A moment hierarchy for spins 1/2 on a 19-site fragment of the simple cubic lattice

All 19 sites have spin s = 1/2. H = Σ J Sᵢ·Sⱼ over 30 bonds:
J = 1 on 1–3, 1–6, 2–5, 2–8, 3–4, 3–9, 4–5, 4–10, 5–11, 6–7, 6–9, 7–8, 7–10, 8–11, 9–10, 9–12, 9–15, 10–11, 10–13, 10–16, 11–14, 11–17, 12–13, 12–18, 13–14, 14–19, 15–16, 15–18, 16–17, 17–19
It has 524,288 states and 16 site symmetries. Enclose its ground-state energy E₀.

Bounds are rounded outwards (lower ones down, upper ones up). Gaps and percentages come from the printed bounds.

Luttinger–Tisza. As a matrix, J + diag(μ) ⪰ 0 for μ = 2 on {1,2,18,19}, 3 on {3…8,12…17}, 5 on {9,11} and 6 on {10}. Then H + ½Σ μSᵢ² is a sum of squares, and E₀ ≥ −½Σ μ s(s+1) = −½(4×2×0.75 + 12×3×0.75 + 2×5×0.75 + 6×0.75) ≥ −22.500. With s² instead, unentangled states have ⟨H⟩ ≥ −7.500.

Or split H into solvable pieces and their symmetry images, and add up the minima. S(A) sums the spins on the sites A:
  S₁₀·S(4,7,9,11,13,16) ≥ −(1/2)×(3 + 1) = −2
  S₃·S(1,4,9) ≥ −(1/2)×(3/2 + 1) = −1.25 [8 images]
So E₀ ≥ −2 − 8×1.25 = −12. Luttinger–Tisza's optimum would make S₁₀·S(4,7,9,11,13,16) ≈ −4.5, below its minimum.

Singlets on 2–8, 3–4, 5–11, 6–7, 9–15, 10–16, 12–18, 13–14, 17–19 give E₀ ≤ −9×0.75 = −6.75.

Matrix-product states of spin 1/2 keeping 10, 30, 100 and 252 multiplets (3 s) certify E₀ ≤ −10.870, −10.960, −10.964 and −10.964. From below, minimize ⟨H⟩ over moments that obey ⟨O†O⟩ ≥ 0 for O in a growing span of operators, and two commutator conditions that any ground state meets. Quadratics are Sᵢ·Sⱼ, Sᵢ×Sⱼ and the symmetric traceless tensors SᵢᵃSⱼᵇ. Gaps are relative to the best trial energy, −10.964:
  the identity and the 19 spins, which is Luttinger–Tisza with the best μ (29 moments, <0.1 s): E₀ ≥ −22.500, gap 105%
  + quadratics on the 30 bonds (142 moments, 0.1 s): E₀ ≥ −11.510, gap 5.0%
  + quadratics on 81 pairs within distance 2 (613 moments, 0.6 s): E₀ ≥ −11.312, gap 3.2%
  + quadratics on all 171 pairs (1131 moments, 3 s): E₀ ≥ −11.135, gap 1.6%
  + ⟨[H, Sᵢ·Sⱼ×Sₖ]⟩ = 0 (1131 moments, 2 s): E₀ ≥ −11.107, gap 1.3%
  + ⟨[O†, [H, O]]⟩ ≥ 0 (1131 moments, 9 s): E₀ ≥ −11.068, gap 0.95%
  + Sᵢ(Sⱼ·Sₖ) and Sᵢ·Sⱼ×Sₖ on connected sites (2792 moments, 18 s): E₀ ≥ −10.997, gap 0.30%
So −0.5788 ≤ E₀/19 ≤ −0.5770. Entanglement gains at least −7.5 + 10.964 = 3.464, and the enclosure's width, 0.033, is 0.95% of that.

The quadratics gain 11.365 in reaching −11.135. That bound falls to −11.236 (under 1% of the gain lost) without Sᵢ·Sⱼ, falls to −11.187 (under 1% of the gain lost) without Sᵢ×Sⱼ and falls to −11.143 (under 1% of the gain lost) without the tensors.

Uncertified mean ⟨Sᵢ·Sⱼ⟩ in the last relaxation (trial state in brackets), for 60 of the 171 pairs:
  distance 1: −0.445 (−0.444) on 8 pairs like 1–3, −0.379 (−0.378) on 8 pairs like 3–4, −0.322 (−0.321) on 8 pairs like 3–9, −0.313 (−0.312) on 4 pairs like 4–10, −0.289 (−0.288) on 2 pairs like 9–10
  distance 2: 0.200 (0.200) on 8 pairs like 1–4, 0.215 (0.215) on 4 pairs like 1–9
  distance 3: −0.159 (−0.159) on 8 pairs like 1–5
  distance 4: 0.141 (0.141) on 2 pairs like 1–2
  distance 5: −0.127 (−0.131) on 8 pairs like 1–14
The pieces' gap of 9.4% arises as the trial state's unrounded correlations give S₁₀·S(4,7,9,11,13,16) ≈ −1.83 against −2 and S₃·S(1,4,9) ≈ −1.14 against −1.25.

With ⟨H⟩ at most the trial energy, quadratics and commutators certify that in any ground state ⟨Sᵢ·Sⱼ⟩, averaged over the 2 pairs like 9–10, is in [−0.336, −0.222], out of [−0.75, 0.25]. Likewise S(S+1) ≤ 1.6, so the total spin is 1/2. As no loop is frustrated, Lieb–Mattis agrees.